Anisotropic two-mode Rabi model with a Stark term: lowest level of a sector

A doublet (σz = ±1, σ₊ = σ₋† = |↑⟩⟨↓|) couples to untruncated oscillators a and b. In units of a's quantum,
H = a†a + 0.75b†b + 0.5σz + 0.1σz a†a + 0.6(abσ₊ + a†b†σ₋) + 0.1(a†b†σ₊ + abσ₋).
Enclose the lowest energy E among the states that H connects to |0,0,↑⟩ (no quanta in a, none in b).

Bounds are rounded outwards (lower ones down, upper ones up). Gaps, misses and percentage errors come from the printed numbers.

abσ₋ annihilates |0,0,↑⟩, and a†b†σ₋ and a†b†σ₊ alternately generate |0,0,↑⟩, |1,1,↓⟩, |2,2,↑⟩, |3,3,↓⟩, |4,4,↑⟩, …. In this chain d(n) = ⟨n|H|n⟩ and β(n) = ⟨n−1|H|n⟩², counting sites from 0.
|2j,2j,↑⟩: d(2j) = 2j + 0.75(2j) + 0.5 + 0.1(2j) = 3.7j + 0.5, β(2j) = 0.01(2j)².
|2j+1,2j+1,↓⟩: d(2j+1) = (2j+1) + 0.75(2j+1) − 0.5 − 0.1(2j+1) = 3.3j + 1.15, β(2j+1) = 0.36(2j+1)².
Thus d = 0.5, 1.15, 4.2, 4.45, 7.9, 7.75, 11.6, 11.05, … and β = 0, 0.36, 0.04, 3.24, 0.16, 9, 0.36, 17.64, ….

For any weight q > 0, a link can lower the energy by at most qψ(n)² + (β/q)ψ(n−1)², by a completed square. So H ≥ diag R, with R(n) = d(n) − q(n) − β(n+1)/q(n+1) and q(0) = 0. The weights q(2j) = 1.25(2j) and q(2j+1) = 2j+1 give
R(2j) = 3.7j + 0.5 − 1.25(2j) − 0.36(2j+1) = 0.48j + 0.14,
R(2j+1) = 3.3j + 1.15 − (2j+1) − 0.008(2j+2) = 1.284j + 0.134.
So R = 0.14, 0.134, 0.62, 1.418, 1.1, … and E ≥ R(1) = 0.134.

Now keep sites 0 to 3 exact. For the tail, q(2j) = 1.25(2j) and q(2j+1) = 1.25(2j+1) give
R(2j) = 3.7j + 0.5 − 1.25(2j) − 0.288(2j+1) = 0.624j + 0.212,
R(2j+1) = 3.3j + 1.15 − 1.25(2j+1) − 0.008(2j+2) = 0.784j − 0.116.
Beyond site 3, R(n) ≥ R(5) = 1.452 ≥ x = 0.138, so there the pivots of H − x, eliminated inwards by p(n) = d(n) − x − β(n+1)/p(n+1), are at least q(n). From q(4) = 5, rounding down:
p(3): 4.312 − 0.16/5 → 4.28
p(2): 4.062 − 3.24/4.28 → 3.304
p(1): 1.012 − 0.04/3.304 → 0.999
p(0): 0.362 − 0.36/0.999 → 0.001
All are positive, so E ≥ 0.138. The state ψ = (50, −30, 2, −1) has Σψ² = 3405 and Σdψ² = 1250 + 1035 + 16.8 + 4.45 = 2306.25, and the links subtract 2(1500√0.36 + 60√0.04 + 2√3.24) ≥ 1831.2, so ⟨H⟩ ≤ (2306.25 − 1831.2)/3405 ≤ 0.14.

The coupling lowers the level by S = d(0) − E ≈ 0.361. Each row is a separate certificate, whose pivots keep more digits than the worked ones.
last site kept | lower (pivots) | upper (chain cut there) | gap/S | time
1 | 0.1384 | 0.1427 | 0.012 | 3 ms
2 | 0.13933 | 0.14004 | 0.0020 | 5 ms
3 | 0.1394410 | 0.1394466 | 1.6e-5 | 4 ms
4 | 0.13944221 | 0.13944302 | 2.2e-6 | 3 ms
5 | 0.1394423779 | 0.1394423827 | 1.3e-8 | 3 ms

The bound 0.134 misses by 1.5% of S, of which 93.6% is ⟨R⟩ − R(1) and 6.4% the dropped squares. Uncertified, ⟨a†a⟩ ≈ 0.267, ⟨b†b⟩ ≈ 0.267 and ⟨σz⟩ ≈ 0.470.

Second-order perturbation theory about site 0 gives 0.5 − 0.36/0.65 ≈ −0.054, which is too low by 54% of S. Fourth order adds (0.36/0.65²)(0.36/0.65 − 0.04/3.7) ≈ 0.463, and the sum, 0.409, is too high by 75% of S. Without the even links (rotating-wave approximation) the lowest level is in the pair |0,0,↑⟩, |1,1,↓⟩, at 0.825 − √(0.325² + 0.36) ≈ 0.14263, which is too high by 0.88% of S.

With the couplings scaled by λ, new round weights, and the miss and S taken from each row's upper bound:
λ | bound from the least R | E | its miss/S
0.25 | 0.46400 | [0.46702, 0.46703] | 9.2%
0.5 | 0.38000 | [0.38233, 0.38234] | 2.0%
1.5 | −0.14800 | [−0.14289, −0.14288] | 0.80%
2 | −0.4600 | [−0.4499, −0.4498] | 1.1%